How much charge puts FHe¹⁰⁺'s 1sσ level at −50?

An electron in ℝ³ has H = −½Δ − λ(9/r_A + 2/r_B) in atomic units, with A and B fixed 0.1 apart. 1sσ is the lowest level with axial angular momentum 0. We enclose the coupling λ at which its energy is −50.

Bounds are rounded outwards (lower ones down, upper ones up), and the denominator ⟨P·WP⟩ is rounded down. Gaps come from the printed bounds.

Put ξ = (r_A+r_B)/0.1, η = (r_B−r_A)/0.1 and ψ = e^(−0.5ξ)P(ξ,η). Times 2r_Ar_B, the equation becomes LP = λWP, with W = 1.1ξ + 0.7η ≥ 0.4 and
LP = −(ξ²−1)(P_ξξ − P_ξ) − 2ξ(P_ξ − 0.5P) − (1−η²)(P_ηη − 0.25P) + 2ηP_η.
L is symmetric for the weight e^(−ξ), under which ξ and η are independent, with ⟨ξ⟩ = 2, ⟨ξ²⟩ = 5, ⟨ξ³⟩ = 16, ⟨ξ⁴⟩ = 65, ⟨η²⟩ = 1/3, ⟨η⁴⟩ = 1/5, ⟨η⁶⟩ = 1/7 and ⟨η⁸⟩ = 1/9.

λ is the lowest eigenvalue of this problem, and Temple's bound needs a floor ρ under the second. The values of 1/λ are the eigenvalues of the attraction relative to −½Δ + 50. For one charge Z they are (1/10)Z times 1 (once), 1/2, 1/3, …, from hydrogen's levels at m = 0. By Weyl's inequality, the sum's second is at most A's second plus B's first. So 1/λ₂ ≤ (9/10)(1/2) + (1/5)(1), and ρ = 20/13 will do. Adding the two top ones already gives λ ≥ 10/11.

L acts as
L(1) = 0.25 + ξ − 0.25η²,
L(η) = 2.25η + ξη − 0.25η³,
L(η²) = −2 + 6.25η² + ξη² − 0.25η⁴,
L(ξ) = −1 − 1.75ξ + 2ξ² − 0.25ξη²,
so P = 80 + ξ + 27η + 6η² has LP = 7 + 78.25ξ + 60.75η + 2ξ² + 27ξη + 17.5η² + 5.75ξη² − 6.75η³ − 1.5η⁴ and WP = 88ξ + 56η + 1.1ξ² + 30.4ξη + 18.9η² + 6.6ξη² + 4.2η³.
Then ⟨P·LP⟩/⟨P·WP⟩ ≈ 16464.05/17332.60, the mean, is between 0.94988 and 0.94989, so λ ≤ 0.94989. The residual f = LP − 0.95WP is
7 − 5.35ξ + 7.55η + 0.955ξ² − 1.88ξη − 0.455η² − 0.52ξη² − 10.74η³ − 1.5η⁴.
Averaged over η, f² is about 46.207 − 73.563ξ + 44.217ξ² − 10.550ξ³ + 0.91203ξ⁴, and its exact coefficients give ⟨f²⟩ ≤ 10.7. The variance is at most ⟨f²/W⟩/⟨P·WP⟩, and W ≥ 0.4 puts that under 10.7/(0.4×17332.60) ≤ 0.00155. Temple's bound, mean − variance/(ρ − mean), is λ ≥ 0.94988 − 0.00155/(20/13 − 0.94989) ≥ 0.9472.

Goerisch's device recovers what W ≥ 0.4 wastes: for any polynomial w, ⟨f²/W⟩ ≤ 2⟨fw⟩ − ⟨Ww²⟩ + ⟨(f−Ww)²⟩/0.4. From 26.8 at w = 0, the best w of degrees (0,1) in ξ and η gives 17.9 (λ ≥ 0.94812), (1,2) gives 13.3 (λ ≥ 0.94857), (1,4) gives 9.25 (λ ≥ 0.94897), (2,6) gives 5.65 (λ ≥ 0.94932) and (4,8) gives 4.15 (λ ≥ 0.94947).

At w = 0, dropping any term but the 80 from 80 + ξ + 27η + 6η² leaves [0.645, 0.984] without 27η, [0.915, 0.952] without 6η² and [0.9454, 0.9501] without ξ.

Lehmann's method maximizes Temple's bound over all P of given degrees in ξ and η, still with ρ = 20/13. The small w has the same degrees as P, and the large w, which the gap refers to, one more in ξ and two more in η. Each row raises whichever degree turns out to help more.
degrees | λ ≥ (small w) | λ ≥ (large w) | λ ≤ | gap/λ | time
(0,0) | 0.658 | 0.881 | 0.985 | 11% | 1 ms
(0,1) | 0.9198 | 0.9417 | 0.9514 | 1.0% | 2 ms
(0,2) | 0.9464 | 0.9487 | 0.9501 | 0.15% | 3 ms
(1,2) | 0.94873 | 0.94939 | 0.94980 | 0.043% | 6 ms
(2,2) | 0.94913 | 0.94955 | 0.94979 | 0.025% | 10 ms
(2,3) | 0.949613 | 0.949696 | 0.949766 | 0.0074% | 20 ms
(3,3) | 0.949712 | 0.949739 | 0.949764 | 0.0026% | 40 ms
(4,3) | 0.9497415 | 0.9497530 | 0.9497625 | 0.0010% | 70 ms
(5,3) | 0.9497510 | 0.9497577 | 0.9497624 | 0.00049% | 0.1 s

By scaling, charges 9 and 2 at the distance 0.1λ have the energy (−50)/λ². By the virial theorem, distance times energy falls as they part, so FHe¹⁰⁺ at 0.1 has 1sσ below (−50)/0.949763 ≤ −52.64.